Sharing the kinetic energy among the terms of the potential −0.25/r^(3/2) − 1/r + r² in four dimensions

In the continuum in four dimensions, H = −∇² + V(r) (ħ = 1, mass ½), with V(r) = −0.25/r^(3/2) − 1/r + r². Bound the lowest level E for ℓ = 0, ℓ = 2 and ℓ = 4 by splitting H into three one-term problems. Errors, in brackets, are relative to the kinetic energy.

Bounds are rounded outwards (lower ones down, upper ones up), and the scaled levels ε are rounded down. Errors come from the printed numbers.

Give each term a share x of T = −∇². The lowest level of a sum is at least the sum of the lowest levels, which by scaling are 0.00390625ε/x³ for −0.25/r^(3/2), ε/x for −1/r and √x ε for r². Each ε is the level for coefficients of unit size. It depends on λ, where the centrifugal term is (λ² − ¼)/r². For −1/r, ε = −1/(1 + 2λ)². For r², ε = 2 + 2λ. Validated node counts bound ε from below in the other cases. The best shares make ⟨T⟩ equal in the pieces' own ground states. Next, λ²/r² can have its own shares y, so that a piece's kinetic part is proportional to x(−d²/dr² − 1/(4r²)) + yλ²/r², and its own λ is λ√(y/x). The best y make the pieces agree on ⟨1/r²⟩ too. Moments are uncertified, as is a piece's slack, which is its energy in the true state minus its lowest level. Errors are measured from the middle of the true level's interval.

For ℓ = 0, λ = 1, and the true level has 2.81447 < E < 2.81448, ⟨T⟩ ≈ 2.39 and ⟨1/r²⟩ ≈ 1.31. With ε = −0.0178006, −1/9 and 4, equal shares give −0.002 − 0.333 + 2.309, or E ≥ 1.97 (35%), and ⟨T⟩ ≈ 0.0169, 1.00 and 3.46. Shares 0.0965, 0.215 and 0.6885 give −0.0774 − 0.5168 + 3.3190, or E ≥ 2.724 (3.8%), with ⟨T⟩ ≈ 2.41, 2.40 and 2.41, and ⟨1/r²⟩ ≈ 1.80, 1.60 and 1.21. With both kinds of share:
term | x | y | own λ | ε | level | ⟨1/r²⟩ | share of slack
−0.25/r^(3/2) | 0.025 | 0.137 | 2.3409 | −0.000278272 | −0.0696 | 1.33 | 23%
−1/r | 0.11 | 0.291 | 1.6265 | −0.0552861 | −0.5026 | 1.32 | 61%
r² | 0.865 | 0.572 | 0.81319 | 3.62637 | 3.3727 | 1.32 | 16%
This sums to E ≥ 2.800 (0.61%), so y removes 84% of the error. The radial function exp(−½(r/b)²) has ⟨H⟩ ≈ 2/b² − 0.226601/b^(3/2) − 0.886227/b + 2b². At b = 0.919 that is 2.3681 − 0.2572 − 0.9643 + 1.6891, so E ≤ 2.836 (0.90%). The radial function exp(−½(r/b)^1.7) has ⟨H⟩ ≈ 1.41943/b² − 0.1837/b^(3/2) − 0.765375/b + 2.84867b². At b = 0.77 that is 2.39405 − 0.27188 − 0.99399 + 1.68898, so E ≤ 2.8172 (0.11%).

For ℓ = 2, λ = 3, and the true level has 7.330335 < E < 7.330336, ⟨T⟩ ≈ 4.19 and ⟨1/r²⟩ ≈ 0.353. With ε = −0.0000746152, −1/49 and 8, equal shares give −8×10⁻⁶ − 0.061 + 4.619, or E ≥ 4.55 (66%), and ⟨T⟩ ≈ 0.0000708, 0.184 and 6.93. Shares 0.0214, 0.0697 and 0.9089 give −0.0297 − 0.2928 + 7.6269, or E ≥ 7.304 (0.63%), with ⟨T⟩ ≈ 4.17, 4.20 and 4.20, and ⟨1/r²⟩ ≈ 0.415, 0.400 and 0.350. With both kinds of share:
term | x | y | own λ | ε | level | ⟨1/r²⟩
−0.25/r^(3/2) | 0.0034 | 0.0251 | 8.1511 | −0.000000279 | −0.02773 | 0.353
−1/r | 0.023 | 0.0824 | 5.6783 | −0.00654934 | −0.28475 | 0.353
r² | 0.9736 | 0.8925 | 2.8723 | 7.74466 | 7.64175 | 0.353
This sums to E ≥ 7.3292 (0.027%), so y removes 96% of the error. The radial function r² exp(−½(r/b)^1.9) has ⟨H⟩ ≈ 3.503031/b² − 0.0969318/b^(3/2) − 0.5206424/b + 4.57015b². At b = 0.914 that is 4.193258 − 0.110929 − 0.569631 + 3.817885, so E ≤ 7.33059 (0.0061%).

For ℓ = 4, λ = 5, and the true level has 11.486962 < E < 11.486963, ⟨T⟩ ≈ 6.14 and ⟨1/r²⟩ ≈ 0.205. With ε = −0.00000449113, −1/121 and 12, equal shares give −5×10⁻⁷ − 0.025 + 6.928, or E ≥ 6.90 (75%), and ⟨T⟩ ≈ 4.26×10⁻⁶, 0.0744 and 10.4. Shares 0.00962, 0.0367 and 0.95368 give −0.0197 − 0.2252 + 11.7188, or E ≥ 11.473 (0.23%), with ⟨T⟩ ≈ 6.15, 6.14 and 6.14, and ⟨1/r²⟩ ≈ 0.230, 0.223 and 0.205. With both kinds of share:
term | x | y | own λ | ε | level | ⟨1/r²⟩
−0.25/r^(3/2) | 0.0014 | 0.0107 | 13.823 | −0.0000000129982 | −0.018504 | 0.202
−1/r | 0.011 | 0.0409 | 9.6413 | −0.00243083 | −0.220985 | 0.205
r² | 0.9876 | 0.9484 | 4.8998 | 11.7995 | 11.726115 | 0.205
This sums to E ≥ 11.48662 (0.0056%), so y removes 98% of the error. The radial function r⁴ exp(−½(r/b)²) has ⟨H⟩ ≈ 6/b² − 0.0733575/b^(3/2) − 0.4361898/b + 6b². At b = 0.989 that is 6.1342104 − 0.0745848 − 0.4410413 + 5.8687260, so E ≤ 11.48732 (0.0058%).